Driven Jaynes–Cummings model: lowest level of a sector

A doublet (σz = ±1, σ₊ = σ₋† = |↑⟩⟨↓|) couples to an untruncated oscillator a. In units of a's quantum,
H = a†a + 0.1σz + (aσ₊ + a†σ₋) + (σ₊ + σ₋).
Enclose the lowest energy E among the states that H connects to |0,↓⟩ (no quanta).

Bounds are rounded outwards (lower ones down, upper ones up). Gaps, misses and percentage errors come from the printed numbers.

aσ₊ annihilates |0,↓⟩, and σ₊ and a†σ₋ alternately generate |0,↓⟩, |0,↑⟩, |1,↓⟩, |1,↑⟩, |2,↓⟩, …. In this chain d(n) = ⟨n|H|n⟩ and β(n) = ⟨n−1|H|n⟩², counting sites from 0.
|j,↓⟩: d(2j) = j − 0.1, β(2j) = j.
|j,↑⟩: d(2j+1) = j + 0.1, β(2j+1) = 1.
Thus d = −0.1, 0.1, 0.9, 1.1, 1.9, 2.1, 2.9, 3.1, … and β = 0, 1, 1, 1, 2, 1, 3, 1, ….

For any weight q > 0, a link can lower the energy by at most qψ(n)² + (β/q)ψ(n−1)², by a completed square. So H ≥ diag R, with R(n) = d(n) − q(n) − β(n+1)/q(n+1) and q(0) = 0. The weights q(2j) = j and q(2j+1) = 0.8 give
R(2j) = j − 0.1 − j − 1.25 = −1.35,
R(2j+1) = j + 0.1 − 0.8 − 1 = j − 1.7.
So R = −1.35, −1.7, −1.35, −0.7, −1.35, … and E ≥ R(1) = −1.7.

Now keep sites 0 to 6 exact. For the tail, q(2j) = 0.8j and q(2j+1) = 2 give
R(2j) = j − 0.1 − 0.8j − 0.5 = 0.2j − 0.6,
R(2j+1) = j + 0.1 − 2 − 1.25 = j − 3.15.
Beyond site 6, R(n) ≥ R(7) = −0.15 ≥ x = −1.326, so there the pivots of H − x, eliminated inwards by p(n) = d(n) − x − β(n+1)/p(n+1), are at least q(n). From q(7) = 2, rounding down:
p(6): 4.226 − 1/2 → 3.726
p(5): 3.426 − 3/3.726 → 2.62
p(4): 3.226 − 1/2.62 → 2.844
p(3): 2.426 − 2/2.844 → 1.722
p(2): 2.226 − 1/1.722 → 1.645
p(1): 1.426 − 1/1.645 → 0.818
p(0): 1.226 − 1/0.818 → 0.003
All are positive, so E ≥ −1.326. The state ψ = (41, −50, 30, −18, 9, −3, 1) has Σψ² = 5496 and Σdψ² = −168.1 + 250 + 810 + 356.4 + 153.9 + 18.9 + 2.9 = 1424, and the links subtract 2(2050√1 + 1500√1 + 540√1 + 162√2 + 27√1 + 3√3) ≥ 8702.5, so ⟨H⟩ ≤ (1424 − 8702.5)/5496 ≤ −1.324.

The coupling lowers the level by S = d(0) − E ≈ 1.22. Each row is a separate certificate, whose pivots keep more digits than the worked ones.
last site kept | lower (pivots) | upper (chain cut there) | gap/S | time
1 | −2.15 (tail) | −1.00 | 0.94 | 2 ms
2 | −2.15 (tail) | −1.24 | 0.75 | 3 ms
4 | −1.3266 | −1.3202 | 0.0052 | 2 ms
6 | −1.32480 | −1.32460 | 1.6e-4 | 2 ms
8 | −1.3247037 | −1.3247013 | 2.0e-6 | 3 ms
10 | −1.324702266 | −1.324702250 | 1.3e-8 | 3 ms
(tail): set by the least R further out.

The bound −1.7 misses by 31% of S, of which 62% is ⟨R⟩ − R(1) and 38% the dropped squares. Uncertified, ⟨a†a⟩ ≈ 0.258 and ⟨σz⟩ ≈ 0.028.

Second-order perturbation theory about site 0 gives −0.1 − 1/0.2 ≈ −5.100, which is too low by 309% of S. Fourth order adds (1/0.2²)(1/0.2 − 1/1) ≈ 100.000, and the sum, 94.900, is too high by 7887% of S.

With the couplings scaled by λ, new round weights, and the miss and S taken from each row's upper bound:
λ | bound from the least R | E | its miss/S
0.25 | −0.3500 | [−0.2878, −0.2877] | 33%
0.5 | −0.6500 | [−0.5944, −0.5943] | 11%
1.5 | −3.050 | [−2.176, −2.175] | 42%
2 | −4.90 | [−3.15, −3.14] | 58%
3 | −9.90 | [−5.44, −5.43] | 84%